Building a superpotential for a donor with a Gaussian central cell in two dimensions, one function at a time

In the continuum in two dimensions, H = −½∇² + V(r) in atomic units, with V(r) = −1/r − 2e^(−r²). Bound the lowest level E with m = 0 and with |m| = 2 by factorizing H. Errors are relative to the binding energy.

Bounds are rounded outwards (lower ones down, upper ones up). Errors come from the printed numbers, unless stated otherwise.

For m = 0 and any φ(r), let A = d/dr − 1/(2r) + φ. On reduced radial functions H = ½A†A + L, where L = V + ½(φ′ + φ/r − φ²), so E ≥ inf L (Barta), as A†A ≥ 0. If the solution of Au = 0 has a finite norm and energy, it gives the upper bound ⟨L⟩. Maximizing inf L is a convex problem. Of 27 candidate terms, each step adds the one that does best and can be rounded and proved in interval arithmetic, with near ties going to the shorter formula. A few of the others, picked by rank, are compared with it, using unrounded and uncertified optima. The tables give each step's bounds, L at a few radii, and the time to round and prove the lower bound. Errors are measured from the middle of the node count's interval.

1. Alone, a constant leaves an error of 8.9%. Using 1/(1 + r) instead would make it 3.8 times as large, and using e^(−r) instead would make it 4.3 times as large. With φ = 2.1, L = 0.05/r − 2.205 − 2e^(−r²) ≥ −3.89, tightest at r ≈ 0.24. Here u = √r exp(−2.1r).
2. Adding r/√(1 + r²) removes 73% of the error. That gain would be 94% as large with e^(−r), 80% with r e^(−r²) and under 1% with 1/√r. With φ = 2 + 0.6r/√(1 + r²), L = −2 + 0.6/√(1 + r²) − 1.2r/√(1 + r²) − 0.18r²/(1 + r²) − 0.3r²/(1 + r²)^(3/2) − 2e^(−r²) ≥ −3.657, tightest at r ≈ 0.42. Here u = √r exp(−2r − 0.6√(1 + r²)).
3. Adding 1/(0.5 + r) removes 67% of the error. That gain would be 85% as large with e^(−5r), 70% with r e^(−5r) and under 1% with 1/r. With φ = 1.54 + 1.13r/√(1 + r²) + 0.2403/(0.5 + r), L = −0.23/r − 1.1858 + 1.13/√(1 + r²) − 1.7402r/√(1 + r²) + 0.12015/(r(0.5 + r)) − 0.370062/(0.5 + r) − 0.63845r²/(1 + r²) − 0.271539r/((0.5 + r)√(1 + r²)) − 0.149022045/(0.5 + r)² − 0.565r²/(1 + r²)^(3/2) − 2e^(−r²) ≥ −3.6, tightest at r ≈ 0.099 and 0.49.
4. Adding r/√(0.04 + r²) removes 53% of the error. That gain would be 80% as large with e^(−10r). The constant drops out. With φ = 2.21r/√(1 + r²) + 1.0136/(0.5 + r) + 0.322r/√(0.04 + r²), φ′ = 2.21/(1 + r²)^(3/2) − 4.0544/(1 + 2r)² + 1.61/(1 + 25r²)^(3/2) and L ≥ −3.585, tightest at r ≈ 0.052, 0.25 and 0.67.

A validated node count gives −3.5718622 < E < −3.5718621.
step | lower | error | upper | error | L(0.02) | L(0.15) | L(0.37) | L(0.71) | L(1) | time
1 | −3.89 | 8.9% | −3.540 | 0.89% | −1.70 | −3.83 | −3.81 | −3.34 | −2.89 | 6 ms
2 | −3.657 | 2.4% | −3.5698 | 0.058% | −3.424 | −3.551 | −3.653 | −3.556 | −3.356 | 20 ms
3 | −3.6 | 0.79% | −3.57138 | 0.013% | −3.311 | −3.593 | −3.594 | −3.570 | −3.463 | 0.1 s
4 | −3.585 | 0.37% | −3.571818 | 0.0012% | −3.391 | −3.570 | −3.578 | −3.584 | −3.549 | 0.1 s

Refitting without one term multiplies the final unrounded error by 53 (r/√(1 + r²)), ∞ (1/(0.5 + r)) and 22 (r/√(0.04 + r²)). At step 4 the dual optimum (uncertified), the lowest-energy distribution that these terms can't rule out, puts probabilities 0.109, 0.441 and 0.450 at r ≈ 0.0534, 0.246 and 0.670. Its ⟨r⟩ ≈ 0.416 and ⟨V⟩ ≈ −6.13 compare with the true 0.425 and −6.11.

For |m| = 2, L = V + ½(φ′ + 5φ/r − φ²).

1. Alone, 1/√r leaves an error of 21%. Using 1/(5 + r) instead would make it 1.1 times as large, and using e^(−0.1r) instead would make it 1.5 times as large. With φ = 1/√r, L = 2.25/r^(3/2) − 1.5/r − 2e^(−r²) ≥ −0.0988, tightest at r ≈ 5.1. Here u = r^(5/2) exp(−2√r).
2. Adding r e^(−0.5r) removes 79% of the error. That gain would be 97% as large with e^(−0.2r). With φ = 1.32/√r − 0.38r e^(−0.5r), L = 2.97/r^(3/2) − 1.8712/r − 1.14e^(−0.5r) + 0.5016√r e^(−0.5r) + 0.095r e^(−0.5r) − 0.0722r²e^(−r) − 2e^(−r²) ≥ −0.0853, tightest at r ≈ 3.7 and 8.4. Here u = r^(5/2) exp(−2.64√r − 1.52e^(−0.5r) − 0.76r e^(−0.5r)).
3. Adding e^(−0.2r) removes 14% of the error. That gain would be 101% as large with r/√(400 + r²) (a longer formula, which leaves nearly the same error). With φ = 1.4/√r − 0.3r e^(−0.5r) − 0.188e^(−0.2r), L = 3.15/r^(3/2) − 1.98/r − 0.47e^(−0.2r)/r + 0.2632e^(−0.2r)/√r + 0.0188e^(−0.2r) − 0.017672e^(−0.4r) − 0.9e^(−0.5r) + 0.42√r e^(−0.5r) + 0.075r e^(−0.5r) − 0.0564r e^(−0.7r) − 0.045r²e^(−r) − 2e^(−r²) ≥ −0.0848, tightest at r ≈ 1.2, 3.7 and 8.6.

A validated node count gives −0.081796 < E < −0.081795.
step | lower | error | upper | error | L(2) | L(4.2) | L(6.8) | L(10) | L(20) | time
1 | −0.0988 | 21% | −0.0762 | 6.8% | 0.0089 | −0.0957 | −0.0937 | −0.0788 | −0.0498 | 10 ms
2 | −0.0853 | 4.3% | −0.08108 | 0.87% | −0.0498 | −0.0844 | −0.0842 | −0.0841 | −0.0602 | 30 ms
3 | −0.0848 | 3.7% | −0.08127 | 0.64% | −0.0506 | −0.0842 | −0.0838 | −0.0840 | −0.0627 | 60 ms

At step 3 the dual optimum (uncertified), the lowest-energy distribution that these terms can't rule out, puts probabilities 0.028, 0.227 and 0.745 at r ≈ 1.23, 3.98 and 8.24. Its ⟨r⟩ ≈ 7.08 and ⟨V⟩ ≈ −0.183 compare with the true 7.22 and −0.172.

These factorizations alone put the excitation energy between 3.487 and 3.504.